A sum of squares for the transverse-field Ising model on an open chain of five sites

Each site has a spin ½ with Pauli matrices X, Y, Z, and a string is a product of these. Enclose the lowest eigenvalue E₀ of
  (a) H = Z₁Z₂ + 3Z₂Z₃ + 3Z₃Z₄ + Z₄Z₅ − 2X₁ − 2X₂ − X₃ − 2X₄ − 2X₅
  (b) H = −3Z₁Z₂ − 3Z₂Z₃ − 3Z₃Z₄ − 3Z₄Z₅ − X₁ − X₂ − X₃ − X₄ − X₅

Bounds are rounded outwards (lower ones down, upper ones up). Unless stated otherwise, percentages come from the rounded numbers as printed.

(a) Giving each term its own lowest eigenvalue, E₀ ≥ −17. The aim is to write the energy as a constant plus squares A†A, whose means cannot be negative. H is unchanged by the site permutation (1 5)(2 4). Average the ground state over the group that this generates, and write ≃ between operators that then have equal means. Then H ≃ 2Z₁Z₂ + 6Z₂Z₃ − 4X₁ − 4X₂ − X₃. In A†A, two strings with real coefficients leave a cross term only if they commute, and a relative factor i reverses that. Take
  A₁ = 4Z₂Z₃ + 4X₂ − 5iY₂Z₃ + Z₂Z₄
    A₁†A₁ = 58 − 40X₂ + 8Z₃Z₄ + 40Z₂Z₃ − 10X₂Z₃Z₄ ≃ 58 − 40X₂ + 48Z₂Z₃ − 10Z₂Z₃X₄
  A₂ = 2Z₄Z₅ + X₅ − 2iZ₄Y₅
    A₂†A₂ = 9 − 8X₅ + 4Z₄Z₅ ≃ 9 − 8X₁ + 4Z₁Z₂
  A₃ = 9Z₂Z₃ + 5X₄ − 5iZ₂Y₃ + 6Z₂Z₄
    A₃†A₃ = 167 + 90Z₂Z₃X₄ − 90X₃ + 108Z₃Z₄ ≃ 167 + 90Z₂Z₃X₄ − 90X₃ + 108Z₂Z₃
Let W = 9A₁†A₁ + 45A₂†A₂ + A₃†A₃, and compare it with the energy term by term:
operator | coefficient in W | in 90H
Z₁Z₂ | 45·4 = 180 | 180
Z₂Z₃ | 9·48 + 108 = 540 | 540
X₁ | 45·(−8) = −360 | −360
X₂ | 9·(−40) = −360 | −360
X₃ | −90 | −90
Z₂Z₃X₄ | 9·(−10) + 90 = 0 | 0
1 | 9·58 + 45·9 + 167 = 1094 | 0
So 90H ≃ W − 1094. As ⟨W⟩ ≥ 0, E₀ ≥ −547/45 ≥ −12.1556.

For an upper bound, start from the state with X₁ = X₂ = X₃ = X₄ = X₅ = 1. With c = cos θ and s = sin θ, U = exp(iθG/2) has U†PU = cP + i·sPG if P anticommutes with G. Apply U in turn for
  G = Z₃Y₄, c₁ = 21/29, s₁ = −20/29
  G = Y₂Z₃, c₂ = 21/29, s₂ = −20/29
  G = Z₄Y₅, c₃ = 24/25, s₃ = −7/25
  G = Y₁Z₂, c₄ = 24/25, s₄ = −7/25
Only products of the fixed strings have nonzero means in the starting state, so ⟨Z₁Z₂⟩ = s₄ = −7/25, ⟨Z₂Z₃⟩ = s₂ = −20/29, ⟨Z₃Z₄⟩ = s₁ = −20/29, ⟨Z₄Z₅⟩ = s₃ = −7/25, ⟨X₁⟩ = c₄ = 24/25, ⟨X₂⟩ = c₂c₄ = 504/725, ⟨X₃⟩ = c₁c₂ = 441/841, ⟨X₄⟩ = c₁c₃ = 504/725, ⟨X₅⟩ = c₃ = 24/25. This gives ⟨H⟩ = −7/25 + 3·(−20/29) + 3·(−20/29) − 7/25 − 2·(24/25) − 2·(504/725) − 441/841 − 2·(504/725) − 2·(24/25) ≤ −11.8429.

Hence −12.1556 ≤ E₀ ≤ −11.8429, a gap of 2.6% of the trial energy's depth below the spectrum's mean (at 0). Numerically (uncertified) E₀ ≈ −11.9516, so the lower bound has 65% of the slack. Of the unrounded lower bound's slack in the ground state, in shares rounded to add up, the squares in turn hold 35%, 42%, 23%.

(b) Term by term, E₀ ≥ −17. Average as before. Then H ≃ −6Z₁Z₂ − 6Z₂Z₃ − 2X₁ − 2X₂ − X₃. Take
  A₁ = 10 − 6Z₁Z₂ − 4Z₂Z₃ − 2X₁ − 2X₂ + iY₃Z₄
    A₁†A₁ = 161 − 120Z₁Z₂ − 80Z₂Z₃ − 40X₁ − 40X₂ + 48Z₁Z₃ + 16X₁Z₂Z₃ − 8Z₂X₃Z₄ + 8X₁X₂
  A₂ = 5 − 3Z₂Z₃ − 6X₃ − 4iY₃Z₄
    A₂†A₂ = 86 − 30Z₂Z₃ − 60X₃ + 24Z₂X₃Z₄ − 48Z₃Z₄ ≃ 86 − 78Z₂Z₃ − 60X₃ + 24Z₂X₃Z₄
  A₃ = 7 + 4iZ₃Y₄ − 4iY₄Z₅ + 3iZ₄Y₅ − 8Z₃Z₅
    A₃†A₃ = 154 − 144Z₃Z₅ − 24X₄X₅ − 48Z₃Z₄X₅ ≃ 154 − 144Z₁Z₃ − 24X₁X₂ − 48X₁Z₂Z₃
Let W = 3A₁†A₁ + A₂†A₂ + A₃†A₃:
operator | in W | in 60H
Z₁Z₂ | 3·(−120) = −360 | −360
Z₂Z₃ | 3·(−80) − 78 = −318 | −360
X₁ | 3·(−40) = −120 | −120
X₂ | 3·(−40) = −120 | −120
X₃ | −60 | −60
Z₁Z₃ | 3·48 − 144 = 0 | 0
X₁Z₂Z₃ | 3·16 − 48 = 0 | 0
Z₂X₃Z₄ | 3·(−8) + 24 = 0 | 0
X₁X₂ | 3·8 − 24 = 0 | 0
1 | 3·161 + 86 + 154 = 723 | 0
So 60H ≃ W − 723 − 42Z₂Z₃. As ⟨W⟩ ≥ 0 and no string's mean exceeds 1 in size, E₀ ≥ (−723 − 42)/60 = −51/4 = −12.75.

For an upper bound, take these blocks side by side (unnormalized, with Z = 1 on ↑):
  6|↑⟩ + |↓⟩ on site 1, with ⟨X₁⟩ = 12/37, ⟨Z₁⟩ = 35/37
  7|↑↑↑⟩ + |↑↑↓⟩ + |↑↓↑⟩ + |↓↑↑⟩ on sites 2, 3 and 4, with ⟨X₂⟩ = ⟨X₃⟩ = ⟨X₄⟩ = 7/26, ⟨Z₂⟩ = ⟨Z₄⟩ = 25/26, ⟨Z₂Z₃⟩ = ⟨Z₃Z₄⟩ = 12/13
  5|↑⟩ + |↓⟩ on site 5, with ⟨X₅⟩ = 5/13, ⟨Z₅⟩ = 12/13
A term's mean is the product of its parts' means in the blocks. This gives ⟨H⟩ = −3·(35/37)·(25/26) − 3·(12/13) − 3·(12/13) − 3·(25/26)·(12/13) − 12/37 − 7/26 − 7/26 − 7/26 − 5/13 ≤ −12.4465.

Hence −12.75 ≤ E₀ ≤ −12.4465, a gap of 2.4% of the trial energy's depth below the spectrum's mean (at 0). Numerically E₀ ≈ −12.5996, so the upper bound has 50% of the slack. The squares hold 17%, 40%, 27%, and the leftover terms 16%.